The one-dimensional soft-Coulomb model of H₂

Two electrons on a continuous line repel by w(r) = 1/√(r² + 0.25), in atomic units. Fixed nuclei of charges 1 and 1 at x = −0.5 and 0.5 attract each with v(x) = −1/√((x + 0.5)² + 0.25) − 1/√((x − 0.5)² + 0.25). E is the lowest singlet, and E′ the lowest triplet. Nuclear repulsion is not included.

Bounds, including those on v and orbital energies, are rounded outwards (lower ones down, upper ones up). Gaps come from the printed numbers.

Cutting the line at ±9 with Neumann conditions can only lower E, and v ≥ −0.223 outside. With one or two electrons out there, their repulsion dropped and the rest bounded as below, the energy is at least −2.343 − 0.223 = −2.566 or −2 × 0.223 = −0.446. So a lower bound for |x| < 9 holds on the whole line, up to −2.566.

At the nuclei, v(0.5) = −1/√1.25 − 2 = −2.894. Inside the cuts, orbitals 1 to 7 have energies of at least −2.343, −1.233, −0.611, −0.393, −0.272, −0.204, −0.085. Dropping w gives E ≥ −2 × 2.343 = −4.686.

A preliminary trial state gives E ≤ −3.51. Bazley's inequality w ≥ P[P(w + c)⁻¹P]⁻¹P − c holds for any projection P and shift c > 0. If P keeps the orbital products with energy under the cutoff −3.51 + c, all others stay at or above −3.51, and a finite matrix gives the bound. For the orbitals (1,1) alone, ⟨w⟩ ≈ 1.267 would become 1/0.54363 − 0.7 ≈ 1.139 at c = 0.7. The cutoff −2.81 keeps (1,1), (1,2) and (1,3), where 1/(w + 0.7) ≈ [[0.544, 0, −0.073], [0, 0.588, 0], [−0.073, 0, 0.847]]. From unrounded entries and orbital energies, H becomes [[−3.524, 0, 0.160], [0, −2.574, 0], [0.160, 0, −2.459]], which gives −3.548. The best trial state's main configurations in the first eight orbitals have these uncertified weights.
orbitals | energy | in that matrix's lowest state | in the best trial state (hard-wall orbitals)
(1,1) | −2 × 2.343 = −4.686 | 0.9789 | 0.9470
(1,3) | −2.343 − 0.611 = −2.954 | 0.0211 | 0.0267
(2,2) | −2 × 1.233 = −2.466 | left out | 0.0170
(1,5) | −2.343 − 0.272 = −2.615 | left out | 0.0030
(1,7) | −2.343 − 0.085 = −2.428 | left out | 0.0019
(2,4) | −1.233 − 0.393 = −1.626 | left out | 0.0008
all others | – | under 0.0005 | 0.0036

Rayleigh–Ritz with walls at ±9 gives upper bounds, and gaps are relative to w's effect, 1.17.
c | cutoff | Neumann states | lower | upper | gap | time
0.7 | −2.81 | 3 | −3.548 | −3.455 | 7.9% | 30 ms
1.5 | −2.01 | 10 | −3.527 | −3.499 | 2.4% | 40 ms
3 | −0.51 | 33 | −3.5183 | −3.5092 | 0.78% | 40 ms
5 | 1.49 | 91 | −3.5160 | −3.5127 | 0.28% | 50 ms
10 | 6.49 | 229 | −3.51503 | −3.51444 | 0.050% | 0.097 s
30 | 26.49 | 760 | −3.514854 | −3.514837 | 0.0015% | 0.80 s
So −3.514854 ≤ E ≤ −3.514837. Removing one electron leaves H₂⁺ in [−2.34262, −2.34261], costing 1.172217 to 1.172244.

The same method encloses the other state.
state | bound without w (inside the cuts) | main orbitals and weight | lower | upper | minus E
lowest triplet | −3.576 | (1,2), 96% | −2.9325108 | −2.9325027 | [0.5823262, 0.5823513]

Moving the two nuclei gives:
distance | nuclear repulsion | that plus E | E′ − E
0.5 | w(0.5) = 1.4142 | [−2.45804, −2.45793] | [0.82485, 0.82501]
1 | w(1) = 0.8944272 | [−2.620427, −2.620409] | [0.5823262, 0.5823513]
1.5 | w(1.5) = 0.6325 | [−2.54270, −2.54265] | [0.33643, 0.33649]
2.5 | w(2.5) = 0.3922 | [−2.38715, −2.38712] | [0.06628, 0.06632]
So along this path the total has a local minimum between 0.5 and 1.5.